Gap of a frustration-free condensate with 6 modes

N bosons with annihilators a, b, c, d, e, f have the Hamiltonian H/N, where H = B₁†B₁ + B₂†B₂ + B₃†B₃ + B₄†B₄ + B₅†B₅ + B₆†B₆ and
B₁ = ac − b²
B₂ = ad − bc
B₃ = 2af − be
B₄ = bd − c²
B₅ = 2bf − ce
B₆ = 2cf − de
Bound the least nonzero level Δ as N → ∞.

All bounds are rounded outwards (lower ones down, upper ones up). The percentage width comes from the printed bounds.

H is a sum of positive terms hᵢⱼ, one for each pair of particles. On monomials in the creation operators it acts by differentiation, and is an integer matrix. It conserves n(b) + 2n(c) + 3n(d) − n(e) and n(b) + 2n(c) + 3n(d) + n(f). Two particles: H = [[1,−2], [−1,2]] on ac,b²; H = [[1,−1], [−1,1]] on ad,bc; H = [[4,−2], [−2,1]] on af,be; H = [[1,−2], [−1,2]] on bd,c²; H = [[4,−2], [−2,1]] on bf,ce; H = [[4,−2], [−2,1]] on cf,de; and H = 0 on any other pair. So a pair term has norm 5.

Upper bounds. A condensate φ on which every B vanishes has zero energy. Move one boson to an eigenvector of the weighted sum of ∇B∇Bᵀ/|φ|². That state is an eigenstate of H/N up to an error of order 1/√N, so each nonzero eigenvalue x is at least Δ. A search for condensates with low x gave these examples. By amplitudes a:b:c:d:e:f,
1:0:0:0:0:0 has [[0,0,0,0,0,0], [0,0,0,0,0,0], [0,0,1,0,0,0], [0,0,0,1,0,0], [0,0,0,0,0,0], [0,0,0,0,0,4]], x³(x − 1)²(x − 4) = 0, so Δ ≤ 1.
0:0:0:1:0:0 has [[1,0,0,0,0,0], [0,1,0,0,0,0], [0,0,0,0,0,0], [0,0,0,0,0,0], [0,0,0,0,1,0], [0,0,0,0,0,0]], x³(x − 1)³ = 0, so Δ ≤ 1.
0:0:0:0:1:0 has [[0,0,0,0,0,0], [0,1,0,0,0,0], [0,0,1,0,0,0], [0,0,0,1,0,0], [0,0,0,0,0,0], [0,0,0,0,0,0]], x³(x − 1)³ = 0, so Δ ≤ 1.
0:0:0:0:8:3 has [[36,−48,0,0,0,0], [−48,100,−48,0,0,0], [0,−48,100,−48,0,0], [0,0,−48,64,0,0], [0,0,0,0,0,0], [0,0,0,0,0,0]]/73, x³(73x − 100)(5329x² − 14600x + 5392) = 0, so Δ ≤ (100 − 48√2)/73 ≤ 0.4400.
1:3:9:27:0:0 has [[810,−297,−72,27,0,0], [−297,846,−465,72,0,0], [−72,−465,334,−57,0,0], [27,72,−57,10,0,0], [0,0,0,0,819,−546], [0,0,0,0,−546,364]]/820, x³(410x − 377)(820x − 1183)(410x − 623) = 0, so Δ ≤ 377/410.
1:1:1:1:12:6 has [[146,−147,0,1,−12,24], [−147,294,−147,0,0,0], [0,−147,294,−147,0,0], [1,0,−147,146,12,−24], [−12,0,0,12,3,−6], [24,0,0,−24,−6,12]]/184, x³(92x − 147)(16928x² − 55292x + 24843) = 0, so Δ ≤ 0.5379.

Lower bounds. H² sums products of pair terms that coincide (≥ 0), share one particle (T) or are disjoint (R ≥ 0). If T + tR ≥ κH for n particles and some fixed t, averaging over the n-subsets of N particles gives T + tR(n − 3)/(N − 3) ≥ κH(N − 2)/(n − 2). For large N the left side is at most H², so Δ ≥ κ/(n − 2). For n = 3, κ is the least generalized eigenvalue away from the zero mode. On the classes of connected states on which H acts, leaving out repeated spectra:
a²c,ab²: H = [[2,−2], [−2,2]], T = [[2,−2], [−2,2]], κ = 1
a²d,abc,b³: H = [[2,−1,0], [−2,2,−6], [0,−1,6]], T = [[2,−2,6], [−4,7,−30], [2,−5,24]], κ² − 5κ + 3 = 0, κ = (5 − √13)/2
a²f,abe: H = [[8,−2], [−4,1]], T = [[32,−8], [−16,4]], κ = 4
abd,ac²,b²c: H = [[2,−2,−2], [−1,4,−2], [−1,−2,4]], T = [[3,−2,−4], [−1,10,−8], [−2,−8,12]], 3κ² − 14κ + 14 = 0, κ = (7 − √7)/3
abf,ace,b²e: H = [[8,−2,−4], [−2,2,−2], [−2,−1,4]], T = [[36,−6,−24], [−6,2,2], [−12,1,10]], 3κ² − 16κ + 9 = 0, κ = (8 − √37)/3
acf,ade,b²f,bce: H = [[9,−2,−2,−2], [−2,2,0,−1], [−1,0,10,−2], [−2,−1,−4,3]], T = [[48,−10,−24,−8], [−10,2,8,1], [−12,4,64,−14], [−8,1,−28,10]], 17κ³ − 196κ² + 535κ + 56 = 0, κ = −0.1009
adf,bcf,bde,c²e: H = [[5,−1,−2,0], [−1,9,−2,−4], [−2,−2,3,−2], [0,−2,−1,4]], T = [[8,−8,−4,8], [−8,52,−8,−28], [−4,−8,6,0], [4,−14,0,10]], 17κ³ − 139κ² + 238κ − 64 = 0, κ = 0.3299
af²,bef,ce²: H = [[8,−2,0], [−4,5,−4], [0,−2,2]], T = [[32,−16,8], [−32,16,−8], [8,−4,2]], κ(κ − 5) = 0, κ = 0
bdf,c²f,cde: H = [[5,−2,−2], [−1,10,−2], [−2,−4,2]], T = [[8,−16,0], [−8,64,−12], [0,−24,6]], 3κ² − 23κ + 24 = 0, κ = (23 − √241)/6
That proves nothing.
For n = 4, t = 1, κ is the least generalized eigenvalue away from the zero mode. On the worst classes of connected states on which H acts, leaving out repeated spectra:
a²cf,a²de,ab²f,abce,b³e: H = [[14,−2,−2,−2,0], [−2,3,0,−1,0], [−2,0,14,−2,−6], [−4,−2,−4,4,−6], [0,0,−2,−1,9]], T + R = [[146,−20,−42,−20,24], [−20,6,8,−1,6], [−42,8,154,−16,−96], [−40,−2,−32,25,−36], [8,2,−32,−6,66]], 88κ⁴ − 2485κ³ + 23067κ² − 75706κ + 47620 = 0, κ = 0.8135
abf²,acef,ade²,b²ef,bce²: H = [[16,−2,0,−4,0], [−4,10,−4,−2,−4], [0,−2,3,0,−1], [−4,−1,0,12,−4], [0,−2,−1,−4,5]], T + R = [[200,−38,8,−88,24], [−76,78,−28,−6,−28], [8,−14,6,8,2], [−88,−3,8,122,−44], [24,−14,2,−44,28]], 53κ⁴ − 1481κ³ + 12769κ² − 35359κ + 8162 = 0, κ = 0.2533
aef²,be²f,ce³: H = [[8,−4,0], [−4,6,−6], [0,−2,3]], T + R = [[40,−36,24], [−36,34,−24], [8,−8,6]], κ² − 7κ + 2 = 0, κ = (7 − √41)/2
af³,bef²,ce²f,de³: H = [[12,−2,0,0], [−6,9,−4,0], [0,−4,6,−6], [0,0,−2,3]], T + R = [[96,−32,8,0], [−96,64,−40,24], [24,−40,34,−24], [0,8,−8,6]], κ(κ − 5)(κ − 10) = 0, κ = 0
That proves nothing.

Lower bounds on Δ as n grows. Knabe's version uses only the n-particle gap ε and the pair term's norm, and the other columns are κ/(n − 2):
n | largest matrix | gap ε of H ≥ | Knabe (ε − 5)/(n − 2) | t = 0 | t = 1 | t = 100 | seconds
3 | 4 | 2.763 | none | fails (≈ −0.10) | fails (≈ −0.10) | fails (≈ −0.10) | 0.04
4 | 6 | 3.55 | none | none | none | none | 0.06
5 | 9 | 4.354 | none | 0.0287 | 0.0287 | 0.0287 | 0.3
7 | 18 | 5.503 | 0.1006 | 0.1006 | 0.1006 | 0.1006 | 0.7
10 | 40 | 6.545 | 0.193 | 0.193 | 0.193 | 0.193 | 2

So 0.193 ≤ Δ ≤ 0.4400, a width of 56% of the upper bound. A worst state (uncertified) at n = 10, t = 100 has mean composition 3:1:1:5:78:12%, against 0:0:0:0:88:12% for the best condensate above.